The Hartree–Fock weight in [CH₂CHCHCHCHCHCHCH₂]⁺, from energy moments

C₈H₁₀⁺ is the planar all-trans zigzag CH₂–CH–CH–CH–CH–CH–CH–CH₂, numbered 1 to 8 in that order. Its chain bonds lie in the yz plane at ±30° to +y, with the even atoms towards +z, and all its angles are 120°. Its bonds, and their symmetric copies, are C1–C2 = 1.37, C2–C3 = 1.42, C3–C4 = 1.40, C4–C5 = 1.41 and C–H = 1.09 Å. Ĥ is the Coulomb Hamiltonian of 7 π electrons (50 more are frozen) in 8 orbitals: π₁² π₂² π₃² π₄¹ of Hartree–Fock (ROHF) in cc-pVDZ, and the 4 virtual π combinations closest to the STO-3G space. Its rounded integrals define a finite-basis problem, not the continuum one. Energies are in mEh, with totals counted from E(ROHF) = −308.479 Eh. The spin-averaged Fock levels are π₁ −642 (23% each on C4 and C5), π₂ −586 (24% each on C2 and C7), π₃ −511 (18% each on C2 and C7), π₄ −319 (22% each on C3 and C6), π₅ −31 (21% each on C3 and C6), π₆ 96 (20% each on C1 and C8), π₇ 191 (22% each on C2 and C7) and π₈ 243 (19% each on C4 and C5). Percentages are uncertified weights of orbitals on atoms and, below, of vectors in excitations i → a of the ROHF determinant (only the largest are listed).

ψ is the lowest of 1176 ²Bg states (in C₂h), with energy E₀. Bound w = |⟨Φ|ψ⟩|², for the ROHF determinant Φ, from its Lanczos coefficients a_k (diagonal) and b_k, which encode its energy moments, and a sharp floor under the second level. Bounds are rounded outwards. Widths are taken from the printed bounds; other table entries, intermediate steps and diagnostics use unrounded values.

As exceptions, (V/D)², the share of the variance and the share of the slack come from the printed numbers.

The second ²Bg level (61% π₂ → π₄), rounded down, is β = 61. A verified Cholesky factorization of Ĥ − β plus a rank-one term proves that only ψ lies below it (this step needs the whole matrix, and is not timed below). So w is Φ's whole weight below 61. These are the heaviest excitations in ψ, each with the norm V and mean energy D of its part of ĤΦ, and the first-order weight (V/D)² (all uncertified):
excitation | coupling V | energy D | (V/D)² | weight in ψ
π₃ → π₅ | 41 | 376 | 0.012 | 0.013
π₂ π₃ → π₆ π₇ | 65 | 1169 | 0.0031 | 0.0064
π₃ π₄ → π₅ π₆ | 51 | 674 | 0.0057 | 0.0064
π₂ → π₆ | 34 | 544 | 0.0039 | 0.0060
π₃² → π₅² | 43 | 649 | 0.0044 | 0.0050

Their V² make up 20% of the variance, b₁² = 240.65². With a₁ = 0, Cantelli's inequality gives w ≥ 61²/(61² + 240.65²) ≈ 0.060. Next, a₂ = 771.99, so the Ritz values are 385.995 ∓ √(385.995² + 240.65²) = −68.87 and 840.86. As E₀ is below the first, averaging (Ĥ − 840.86)² in Φ gives w ≤ (240.65² + 840.86²)/909.73² ≈ 0.925 (Gauss). For the other side, the pivots of the Lanczos matrix minus β start from d₁ = −61, with d₂ = 771.99 − 61 + 240.65²/61 = 1660.4. Closing the chain with a* = β + b₂²/d₂ = 61 + 354.42²/1660.4 = 136.7 makes β an eigenvalue, with the levels −132.4, 61 and 980 (Gauss–Radau) and the lowest eigenvector (1, −0.5501, 0.7247). No spectrum with these moments has less weight below β (Chebyshev–Markov–Stieltjes), so w ≥ 1/(1 + 0.5501² + 0.7247²) ≈ 0.547.

Repeating this for 10 steps (8 ms to find a_k and b_k), the lowest levels also enclose E₀ (Lehmann, Ritz). The last column uses the uncertified w = 0.8808:
k | a_k | b_k | d_k | a* | E₀ ≥ | E₀ ≤ | w ≥ | w ≤ | width/(1 − w)
1 | 0 | 241 | −61 | −888 | −949.5 | 0 | 0.060 | 1 | 7.9
2 | 772 | 354 | 1660 | 137 | −132.4 | −68.8 | 0.547 | 0.925 | 3.2
3 | 1277 | 546 | 1141 | 323 | −87.5 | −76.6 | 0.802 | 0.903 | 0.85
4 | 1297 | 767 | 975 | 664 | −82.0 | −78.2 | 0.854 | 0.895 | 0.34
5 | 1497 | 704 | 833 | 657 | −80.5 | −79.0 | 0.870 | 0.890 | 0.17
6 | 1337 | 717 | 680 | 818 | −80.07 | −79.46 | 0.8760 | 0.8856 | 0.081
7 | 1672 | 773 | 855 | 760 | −79.90 | −79.64 | 0.8786 | 0.8833 | 0.039
8 | 1692 | 852 | 932 | 840 | −79.82 | −79.70 | 0.8799 | 0.8823 | 0.020
9 | 1590 | 827 | 750 | 973 | −79.794 | −79.743 | 0.8804 | 0.8817 | 0.011
10 | 1774 | 936 | 801 | 1155 | −79.785 | −79.761 | 0.88066 | 0.88128 | 0.0052

At k = 3, 78% of the slack is in the lower bound, whose spectrum puts 0.12 at 61. The true second level has 0.0082, and the heaviest excited levels have 0.0082 at 62 (61% π₂ → π₄), 0.0063 at 147 (36% π₄ → π₆) and 0.0092 at 552 (16% π₃ π₄ → π₅ π₆), uncertified. Lowering β to −9 or −52 would leave w ≥ 0.622 or 0.201. Knowing E₀ = −79.78 would give Eckart's w ≥ 61/140.78 ≈ 0.433, and Gordon's w ≤ 1/(1 + (79.78/240.65)²) ≈ 0.901, and then [0.832, 0.890] at k = 2, [0.871, 0.886] at k = 3 and [0.8772, 0.8829] at k = 4.

Varying C3–C4, with new orbitals each time:
C3–C4 | b₁ | a₂ | b₂ | β | w ≥ (Cantelli) | w at k = 2 | w later | heaviest excitation
1.20 Å | 243 | 841 | 372 | 60 | 0.057 | [0.544, 0.933] | [0.8915, 0.8965] at k = 7 | 1.4% π₃ → π₅
1.40 Å | 241 | 772 | 354 | 61 | 0.060 | [0.547, 0.925] | [0.8786, 0.8833] at k = 7 | 1.3% π₃ → π₅
1.50 Å | 240 | 750 | 351 | 61 | 0.060 | [0.543, 0.921] | [0.8737, 0.8782] at k = 7 | 1.3% π₃ → π₅
1.70 Å | 241 | 718 | 348 | 59 | 0.056 | [0.530, 0.916] | [0.8676, 0.8712] at k = 7 | 1.3% π₃ → π₅

So w falls at each step from 1.20 Å to 1.70 Å.